Bottom of the lowest band, from local energies, in a tetragonal lattice with space group P4̄m2

A particle in the infinite continuum has H = −∇² + V, where

V = −0.8 C₁ + 0.6 C₂ + 0.6 C₃
C₁ = cos z
C₂ = cos x + cos y
C₃ = cos x sin z − cos y sin z

The coordinates are the phases bᵢ·r of the cell's reciprocal basis, so ∇² = ∂x² + ∂y² + 0.75∂z², with energies in units of ħ²b₁²/2m. Reciprocal vectors G = (h, j, l) have integer entries, and |G|² = h² + j² + 0.75l². Bound the least energy E₀, which is measured from V's mean.

Bounds are rounded outwards (lower ones down, upper ones up). Percentages come from the printed numbers.

Term by term V ≥ −(0.8×1 + 0.6×2 + 0.6×2) = −3.2, and subdividing the cell proves V ≥ v = −2.01. To improve on E₀ ≥ −2.01, write H = (∇ + ∇S)†·(∇ + ∇S) + ε, with S real and periodic. Here ε = V + ∇²S − |∇S|² is the local energy of exp(−S). The first term is nonnegative and annihilates exp(−S), so min ε ≤ E₀ ≤ max ε (Barta).

Build S from C₁, C₂ and C₃. Each symmetrized wave C below has −∇²C = tC, so its coefficient in ∇Cᵢ·∇Cⱼ is that in CᵢCⱼ times (tᵢ + tⱼ − t)/2.

wave | t | size at most
C₁ | 0.75 | 1
C₂ | 1 | 2
C₃ | 1.75 | 2
C₄ = cos x cos z + cos y cos z | 1.75 | 2
C₅ = cos x cos y | 2 | 1
C₆ = cos 2z | 3 | 1
C₇ = cos 2x + cos 2y | 4 | 2
C₈ = cos x sin 2z − cos y sin 2z | 4 | 2
C₉ = cos 2x sin z − cos 2y sin z | 4.75 | 2
C₁₀ = cos x cos y cos 2z | 5 | 1
C₁₁ = cos 2x cos 2z + cos 2y cos 2z | 7 | 2

C₁² = 1/2 + (1/2) C₆, so |∇C₁|² = 3/8 − (3/8) C₆
C₁C₂ = C₄, so ∇C₁·∇C₂ = 0
C₁C₃ = (1/2) C₈, so ∇C₁·∇C₃ = −(3/8) C₈
C₂² = 1 + 2 C₅ + (1/2) C₇, so |∇C₂|² = 1 − (1/2) C₇
C₂C₃ = (1/2) C₉, so ∇C₂·∇C₃ = −(1/2) C₉
C₃² = 1/2 − C₅ − (1/2) C₆ + (1/4) C₇ + C₁₀ − (1/4) C₁₁, so |∇C₃|² = 7/8 − (3/4) C₅ − (1/8) C₆ − (1/16) C₇ − (3/4) C₁₀ + (7/16) C₁₁

For S = s₁C₁ + s₂C₂ + s₃C₃, ε has mean −0.375 s₁² − s₂² − 0.875 s₃², and its terms include C₁ times −0.8 − 0.75 s₁, C₂ times 0.6 − s₂ and C₃ times 0.6 − 1.75 s₃.

The coefficients −16/15, 0.6 and 12/35 would make ∇²S cancel V. Tuned for a term-by-term estimate, S = −0.16 C₁ + 0.33 C₂ + 0.34 C₃ gives
ε = −0.21965 − 0.68 C₁ + 0.27 C₂ + 0.005 C₃ + 0.0867 C₅ + 0.02405 C₆ + 0.061675 C₇ − 0.0408 C₈ + 0.1122 C₉ + 0.0867 C₁₀ − 0.050575 C₁₁.
The waves add up to at most 1.9580 in size, so E₀ ≥ −2.178, which is no better than v.

Tuned for the true minimum, S = −0.56 C₁ + 0.39 C₂ + 0.18 C₃ gives
ε = −0.29805 − 0.38 C₁ + 0.21 C₂ + 0.285 C₃ + 0.0243 C₅ + 0.12165 C₆ + 0.078075 C₇ − 0.0756 C₈ + 0.0702 C₉ + 0.0243 C₁₀ − 0.014175 C₁₁.
Subdivision proves −0.855 ≤ ε ≤ 0.81 everywhere.

Since min ε is concave in S, it can be maximized numerically, and then proved by subdivision. The listed waves join S in order of their terms' sizes in the last ε above. The shortfall is measured from the upper end of −0.67365 ≤ E₀ ≤ −0.67364, which Ritz's method and a Schur complement give in 734 fully symmetric functions (the ground state is positive, so it has that symmetry).

waves in S | rounded coefficients of C₁, C₂, C₃ | E₀ ≥ | relative shortfall | time
C₁, C₂ and C₃ | −0.56, 0.39, 0.18 | −0.855 | 27% | 82 ms
+ C₇, C₈ | −0.55, 0.43, 0.21 | −0.825 | 22% | 0.2 s
+ C₆, C₉, C₁₁ | −0.72, 0.48, 0.25 | −0.737 | 9.4% | 1.2 s
+ C₄, C₅, C₁₀ | −0.71, 0.48, 0.25 | −0.724 | 7.5% | 1.1 s
+ 11 more from the previous row's ε | −0.78, 0.52, 0.28 | −0.694 | 3.0% | 0.7 s
+ 22 more from the previous row's ε | −0.81, 0.52, 0.29 | −0.6821 | 1.3% | 2.2 s

The dual of the first row minimizes the energy over densities subject only to the uncertainty relation ⟨−∇²⟩ ≥ (9/64) ⟨C₁⟩²/⟨3/8 − (3/8) C₆⟩ and those for other mixtures of C₁, C₂ and C₃. These means are uncertified:

mean of | relaxed density | ground state
C₁ | 0.64 | 0.61
C₂ | −1.1 | −0.9
C₃ | −0.10 | −0.15
−∇² | 0.36 | 0.43

Second-order perturbation theory gives −0.8²×(1/2)/0.75 − 0.6²×1/1 − 0.6²×(1/2)/1.75 ≈ −0.8895, which is provably too low, by about 32% of |E₀|.